Quantum free energy of scalar vibrations on a two-dimensional net with coordination 5, 7 and 8 at T = 1/4

The infinite net has sites A, B and C in each cell (r₁,r₂). The bonds are A–B, A–B(0,−1), A–B(0,1), A–C(−1,−1), A–C(−1,1), B–B(0,1), B–C, B–C(0,−1), B–C(0,1), C–C(0,1) and their translates, where a bare letter means cell 0. Each site has one displacement u, with mass 4 on A and 1 on B, C. Bonds have energy ½κ(u − u′)², with κ = 1 on every bond. With ħ and Boltzmann's constant 1, bound W, the excess of the quantum over the classical free energy per mode.

Bounds are rounded outwards (lower ones down, upper ones up), and the gaps between them come from the printed numbers.

W is the mean of g = T ln(sinh y/y), y = 2√x, over the eigenvalues x = ω² of D, the matrix of force constants with each row divided by the mass of its site. As a sum of T ln(1 + x/ν²) over Matsubara frequencies ν, g(x) has derivatives of alternating sign. The absolute entries of D map the site weights (1, 6, 5) to (33/4, 78, 65), at most 13 times as much, so x ≤ 13.

Site A has five springs to mass 1, so Dᵢᵢ = 5/4 and (D²)ᵢᵢ = (5/4)² + 5×1/4 = 45/16.
Site B has three springs to mass 4 and five springs to mass 1, so Dᵢᵢ = 8 and (D²)ᵢᵢ = 8² + 3×1/4 + 5×1 = 279/4.
Site C has two springs to mass 4 and five springs to mass 1, so Dᵢᵢ = 7 and (D²)ᵢᵢ = 7² + 2×1/4 + 5×1 = 109/2.

For k = 0, 1, …, the moments mₖ = ⟨xᵏ⟩ begin 1, 65/12, 2033/48, 69641/192, 2465761/768, 88977145/3072. The means of (13 − x)xᵏ begin 91/12, 449/16, 12025/64, 1155571/768, 13080809/1024.

A Gauss, Radau or Lobatto rule replaces the spectrum by a few weighted nodes with the same moments up to order K, fixing none, one or both ends of x's range as nodes. The others are the roots of a polynomial that is orthogonal under the weight which vanishes at those ends. The rule integrates a Hermite interpolant of g, whose remainder has one sign, so rules with a node at 0 give lower bounds and the others upper bounds.
K = 1: Lobatto gives (7/12) g(0) + (5/12) g(13), so W ≥ 0.473.
   Gauss gives g(65/12), so W ≤ 0.606.
K = 2: Radau gives 0.3073 g(0) + 0.6927 g(2033/260), so W ≥ 0.550.
   Radau gives 0.8155 g(1347/364) + 0.1845 g(13) ≈ 0.368 + 0.210, so W ≤ 0.578.
K = 3: Lobatto gives 0.2609 g(0) + 0.6648 g(6.695) + 0.07427 g(13) ≈ 0 + 0.4717 + 0.0843, so W ≥ 0.5560.
   Gauss, from the roots of 3748x² − 38389x + 49197, gives 0.4592 g(1.502) + 0.5408 g(8.741) ≈ 0.0980 + 0.4655, so W ≤ 0.5635.
K = 4: Radau, from the roots of 196788x² − 2336789x + 5094476, gives 0.1515 g(0) + 0.36239 g(2.8773) + 0.48614 g(8.9973) ≈ 0 + 0.133783 + 0.427115, so W ≥ 0.5608.
   Radau, from the roots of 734208x² − 7070492x + 7973391, gives 0.427114 g(1.30437) + 0.55366 g(8.3257) + 0.019225 g(13) ≈ 0.08057 + 0.46021 + 0.02183, so W ≤ 0.5627.
K = 5: Lobatto, from the roots of x² − 10.9468847x + 19.6763390, gives 0.1169 g(0) + 0.356924 g(2.26685) + 0.5167920 g(8.680034) + 0.0093693 g(13) ≈ 0 + 0.1082636 + 0.4425761 + 0.0106396, so W ≥ 0.56147.
   Gauss, from the roots of 4629964x³ − 75562467x² + 330685778x − 270179950, gives 0.371594 g(1.05485) + 0.247630 g(5.91855) + 0.380776 g(9.34691) ≈ 0.058020 + 0.160354 + 0.343719, so W ≤ 0.56210.

Gaps are relative to the last row's midpoint, W ≈ 0.562, and some odd K are skipped.
K | W ≥ | W ≤ | gap/W
6 | 0.56183 | 0.56201 | 0.032%
7 | 0.561895 | 0.561962 | 0.012%
8 | 0.561936 | 0.561955 | 0.0034%
10 | 0.5619424 | 0.5619448 | 0.00043%
12 | 0.56194312 | 0.56194341 | 5.2×10⁻⁵%
These rules and 20 exact moments took 0.1 s. The Wigner–Kirkwood series begins 65/72 − 2033/2160 + 69641/34020 − 2465761/453600 ≈ −3.427, with growing terms. At K = 8, knowing only x ≤ 26 gives W ≤ 0.561958, and having no ceiling W ≤ 0.561962, which multiply the gap by 1.2 and 1.4.

Doubling the mass of every B changes the moments to 1, 49/12, 1181/48, 32959/192, 986785/768, …, and K = 12 then gives 0.45548503 ≤ W′ ≤ 0.45548523. The reduced isotopic partition-function ratio r per B has ln r = 3(W − W′)/T, so 1.2774946 ≤ ln r ≤ 1.2775006, where Bigeleisen and Mayer's first-order formula gives 2.67.